Stretching zero-point energy of silanethione

Consider the 3 bonds of silanethione (SMILES [SiH2]=S), leaving out all other motion: 1 is S–Si (1.945 Å, a = 1.53 Å⁻¹); 2 and 3 are Si–H (1.480 Å, a = 1.5 Å⁻¹). With Δrᵢ a bond's extension and aᵢ its Morse parameter, let xᵢ = aᵢΔrᵢ ∈ ℝ, pᵢ = −i∂/∂xᵢ and yᵢ = 1 − exp(−xᵢ). Wilson's kinetic matrix and B3LYP/def2-TZVPP force constants, rounded and without couplings under 0.4%, give symmetric matrices g and f. In cm⁻¹, H = p·gp + y·fy, with

p·gp = 2.64p₁² + 39(p₂² + p₃²) − 1.6(p₁p₂ + p₁p₃) − 0.92p₂p₃,
y·fy = 51400y₁² + 31800(y₂² + y₃²) + 1200(y₁y₂ + y₁y₃) + 430y₂y₃.

Bound its lowest eigenvalue E. All claims are about this model, not about experiment.

Bounds, including any figure marked "at least", are rounded outwards (lower ones down, upper ones up); within lower bounds, ε and d·η/2 are rounded up, and the bonds' energies down, while the full N is shrunk slightly. The percentages below come from the printed numbers.

Uncoupled, each bond would be a Morse oscillator with energy √(gᵢᵢfᵢᵢ) − gᵢᵢ/4, in all 367.709 + 2·1103.893 = 2575.495. Since |2gᵢⱼpᵢpⱼ| ≤ ε(gᵢᵢpᵢ² + gⱼⱼpⱼ²) for ε = |gᵢⱼ|/√(gᵢᵢgⱼⱼ), and likewise for f, paying for the cross terms leaves the shares (0.842, 0.909, 0.909) of the gᵢᵢ and (0.97, 0.978, 0.978) of the fᵢᵢ. So E ≥ 332.35 + 2·1041.15 = 2414.65, and with one quantum in bond 1 the next level is at least 3076.02.

Completing a square with any vector field F(x) gives p·gp ≥ div F − F·g⁻¹F. Take F = N(y − η) for a matrix N with diagonal d, so that div F = Σdᵢ(1 − yᵢ), and put η = f⁻¹d/2. What remains is a quadratic form, and

E ≥ tr N − d·η/2 whenever f − Nᵀg⁻¹N ⪰ 0.

For N = diag(326.4, 1087.4, 1087.4) that matrix has the pivots 10500, 811, 4.03, and E ≥ 2501.2 − 18.87. The choice N = √(gf) makes the matrix vanish. Its trace is half the sum of the harmonic frequencies 732.0, 2221.4, 2232.8, which before their rounding is at least 2593.1020. It has d = (366.52, 1113.29, 1113.29) and η = (0.00316, 0.0173, 0.0173), whose unrounded values give d·η/2 ≤ 19.8701. A rounded version that passes the test exactly is N = [366.52, −16.27, −16.27; −12.19, 1113.28, −3.11; −12.19, −3.11, 1113.28], which gives 2573.210.

From above, take the product of exp(−bᵢ(1 − mᵢ)xᵢ + bᵢyᵢ), with b = (139.5, 28.55, 28.55) and means ⟨y⟩ = m = (0.00318, 0.0173, 0.0173). Its energy is 1277.74 (kinetic) + 1278.21 (variances) + 19.82 (m·fm). Ritz's method multiplies it by polynomials in y. Each distance below is to the best opposite bound, 2573.238822 or 2573.238843, relative to the anharmonic correction 19.8701.

method | bound | distance | time
N diagonal | ≥ 2482.33 | 458% | 20 ms
N full (9 entries) | ≥ 2573.2319 | 0.035% | 4 ms
degree 0 (1 function) | ≤ 2575.8 | 13% | 20 ms
degree 2 (10 functions) | ≤ 2573.274 | 0.18% | 20 ms
degree 4 (35 functions) | ≤ 2573.23904 | 0.0011% | 30 ms
degree 6 (84 functions) | ≤ 2573.238843 | 0.00011% | 30 ms

Temple's inequality, with the variance 0.009960 at degree 6 and the next level's bound 3076.02, gives E ≥ 2573.238822. That beats the full N. So 2573.238822 ≤ E ≤ 2573.238843 for silanethione, and the uncoupled value is too high by at least 2.2.

Forcing some entries of N to zero, and maximizing its trace again, shows what the 2 kinds of pair with the largest |NᵢⱼNⱼᵢ| are worth; the loss is the fall in the lower bound. Couplings are relative to the geometric mean of the diagonal, and the correlation of the y's is the Ritz state's.

pairs | bonds | in g | in f | correlation | loss
(1,2) (1,3) | S–Si, Si–H | −0.079 | 0.015 | −0.041 | 59
(2,3) | Si–H, Si–H | −0.012 | 0.007 | −0.009 | 5.9

For other masses, recalculate the full N, and the Ritz value at degree 6 with b and m adapted to the new g. A deuteron on bond 2 makes g₂₂ = 20.2 and 2264.9208 ≤ E ≤ 2264.9292.

Gaps and ratios use the printed bounds unless stated. Intermediate decimals and uncertified values are each rounded from full precision. The final lower bound is from Temple's inequality. The rounded N that is printed proves less.